Sharing out the kinetic energy in H₈⁷⁺ as a piece of the triangular lattice

Nuclei 1–8, each of charge 1, are fixed in the xy plane at (0,3), (1,0), (1,2), (2,1), (2,3), (3,0), (3,2) and (4,3), with x in units of 0.25 and y in units of 0.25√3. An electron in ℝ³, at distances r₁, …, r₈ from them, has H = −½Δ − 1/r₁ − … − 1/r₈ in atomic units. How well do fragments of fewer than 8 nuclei bound its ground energy E from below?

Bounds are rounded outwards (lower ones down, upper ones up). Gaps, and the percentages of them closed, come from the printed bounds.

The point group C₂v makes the sites within {1,8}, {2,6} and {3,7} equivalent. The distances are
site | to 1 | to 2 | to 3 | to 4 | to 5 | to 6 | to 7 | to 8
1 | 0 | 1.32 | 0.5 | 1 | 0.5 | 1.5 | 0.866 | 1
2 | 1.32 | 0 | 0.866 | 0.5 | 1.32 | 0.5 | 1 | 1.5
3 | 0.5 | 0.866 | 0 | 0.5 | 0.5 | 1 | 0.5 | 0.866
4 | 1 | 0.5 | 0.5 | 0 | 0.866 | 0.5 | 0.5 | 1
5 | 0.5 | 1.32 | 0.5 | 0.866 | 0 | 1.32 | 0.5 | 0.5

If H is an average of Hamiltonians with charges on fewer sites, E is at least the average of their ground energies, since H's ground state is a trial state for each of these fragments. If each fragment's weight is shared among its images under C₂v, it's enough to match the total charges 2 on {1,8}, 2 on {2,6}, 2 on {3,7}, 1 on {4} and 1 on {5}. Single atoms do best with charge 8 each and the weights 1/4, 1/4, 1/4, 1/8 and 1/8, which gives E ≥ −32. For more sites, a search with linear programs picks weights, and charges in steps of 0.5. Beyond pairs it skips some sets of sites, favouring the most spread out. Pairs are certified in spheroidal coordinates, larger fragments by Birman–Schwinger.

With nearest-neighbour pairs:
−½Δ − 4/r₁ − 4/r₃ (sites 0.5 apart) ≥ −17.65, weight 3/8
−½Δ − 4/r₁ − 4/r₅ (sites 0.5 apart) ≥ −17.65, weight 1/8
−½Δ − 4/r₂ − 4/r₄ (sites 0.5 apart) ≥ −17.65, weight 1/4
−½Δ − 4/r₂ − 4/r₆ (sites 0.5 apart) ≥ −17.65, weight 1/8
−½Δ − 4/r₃ − 4/r₅ (sites 0.5 apart) ≥ −17.65, weight 1/8
The charges add up: (3/8)(4) + (1/8)(4) = 2 on {1,8}; (1/4)(4) + (1/8)(8) = 2 on {2,6}; (3/8)(4) + (1/8)(4) = 2 on {3,7}; (1/4)(4) = 1 on {4}; (1/8)(4) + (1/8)(4) = 1 on {5}. So E ≥ −(3/8)(17.65) − (1/8)(17.65) − (1/4)(17.65) − (1/8)(17.65) − (1/8)(17.65) ≥ −17.65.

With all pairs:
−½Δ − 4/r₁ − 4/r₄ (sites 1 apart) ≥ −12.74, weight 1/4
−½Δ − 4/r₁ − 4/r₇ (sites 0.866 apart) ≥ −13.62, weight 1/4
−½Δ − 4/r₂ − 4/r₅ (sites 1.32 apart) ≥ −11.35, weight 1/4
−½Δ − 4/r₂ − 4/r₇ (sites 1 apart) ≥ −12.74, weight 1/4
The charges add up: (1/4)(4) + (1/4)(4) = 2 on {1,8}; (1/4)(4) + (1/4)(4) = 2 on {2,6}; (1/4)(4) + (1/4)(4) = 2 on {3,7}; (1/4)(4) = 1 on {4}; (1/4)(4) = 1 on {5}. So E ≥ −(1/4)(12.74) − (1/4)(13.62) − (1/4)(11.35) − (1/4)(12.74) ≥ −12.62.

With triples:
−½Δ − 3/r₁ − 3.5/r₄ − 3/r₈ (sites 1, 1, 1 apart) ≥ −12.98, weight 2/7
−½Δ − 0.5/r₁ − 3/r₅ − 3/r₆ (sites 0.5, 1.5, 1.32 apart) ≥ −7.90, weight 1/14
−½Δ − 0.5/r₁ − 3.5/r₅ − 3.5/r₆ ≥ −9.91, weight 4/35
−½Δ − 1.5/r₁ − 3/r₅ − 3.5/r₆ ≥ −10.22, weight 9/70
−½Δ − 2/r₂ − 2.5/r₃ − 2.5/r₇ (sites 0.866, 1, 0.5 apart) ≥ −10.69, weight 9/70
−½Δ − 2.5/r₂ − 2.5/r₃ − 2.5/r₇ ≥ −11.33, weight 19/70
The charges add up: (2/7)(6) + (1/14)(0.5) + (4/35)(0.5) + (9/70)(1.5) = 2 on {1,8}; (1/14)(3) + (4/35)(3.5) + (9/70)(3.5) + (9/70)(2) + (19/70)(2.5) = 2 on {2,6}; (9/70)(5) + (19/70)(5) = 2 on {3,7}; (2/7)(3.5) = 1 on {4}; (1/14)(3) + (4/35)(3.5) + (9/70)(3) = 1 on {5}. So E ≥ −(2/7)(12.98) − (1/14)(7.90) − (4/35)(9.91) − (9/70)(10.22) − (9/70)(10.69) − (19/70)(11.33) ≥ −11.17.

With quadruples:
−½Δ − 2.5/r₁ − 2.5/r₂ − 2/r₇ − 1.5/r₈ (sites 1.32, 0.866, 1, 1, 1.5, 0.5 apart) ≥ −10.24, weight 3/35
−½Δ − 2/r₁ − 1.5/r₃ − 2.5/r₆ − 2/r₇ (sites 0.5, 1.5, 0.866, 1, 0.5, 0.866 apart) ≥ −10.50, weight 16/35
−½Δ − 2.5/r₁ − 1.5/r₃ − 3/r₆ − 2.5/r₇ ≥ −13.11, weight 2/35
−½Δ − 1.5/r₁ − 2.5/r₄ − 2.5/r₅ − 1/r₆ (sites 1, 0.5, 1.5, 0.866, 0.5, 1.32 apart) ≥ −10.14, weight 9/35
−½Δ − 1.5/r₁ − 2.5/r₄ − 2.5/r₅ − 1.5/r₆ ≥ −10.75, weight 1/7
The charges add up: (3/35)(4) + (16/35)(2) + (2/35)(2.5) + (9/35)(1.5) + (1/7)(1.5) = 2 on {1,8}; (3/35)(2.5) + (16/35)(2.5) + (2/35)(3) + (9/35)(1) + (1/7)(1.5) = 2 on {2,6}; (3/35)(2) + (16/35)(3.5) + (2/35)(4) = 2 on {3,7}; (9/35)(2.5) + (1/7)(2.5) = 1 on {4}; (9/35)(2.5) + (1/7)(2.5) = 1 on {5}. So E ≥ −(3/35)(10.24) − (16/35)(10.50) − (2/35)(13.11) − (9/35)(10.14) − (1/7)(10.75) ≥ −10.57.

All 8 nuclei together, with 11 Sturmian shells each, give −10.1211 ≤ E ≤ −10.1167 in 2.2 s. Gaps are measured from −10.1167.
fragments | site sets tried | lower | gap/(−E) | previous gap closed | added time
atoms | 5 | −32 | 216% | – | –
nearest-neighbour pairs | 7 | −17.65 | 74% | 66% | 0.2 s
all pairs | 16 | −12.62 | 25% | 67% | 0.6 s
triples | 16 | −11.17 | 10% | 58% | 31 s
quadruples | 12 | −10.57 | 4.5% | 57% | 33 s

By weight, the chosen pairs are 1.05 apart, against 0.843 over all 28 pairs. Searching again without one pair and its equivalents takes −12.62 to −12.96 for {1,7}, −12.84 for {2,7}, −12.71 for {1,4} and −12.71 for {2,5}. The pair bound lets each fragment choose its own state, with these uncertified moments:
state | ⟨−½Δ⟩ | ⟨1/r⟩ at 1,8 | ⟨1/r⟩ at 2,6 | ⟨1/r⟩ at 3,7 | ⟨1/r⟩ at 4 | ⟨1/r⟩ at 5
{1,4}, charges 4, 4 | 7.01 | 2.47 | – | – | 2.47 | –
{1,7}, charges 4, 4 | 7.21 | 2.60 | – | 2.60 | – | –
{2,5}, charges 4, 4 | 7.14 | – | 2.31 | – | – | 2.31
{2,7}, charges 4, 4 | 7.01 | – | 2.47 | 2.47 | – | –
all 8 | 3.3 | 1.44 | 1.21 | 2.17 | 1.96 | 1.87
On average they pay 7.09 of kinetic energy for 19.7 of attraction, where the real state pays 3.3 for 13.4.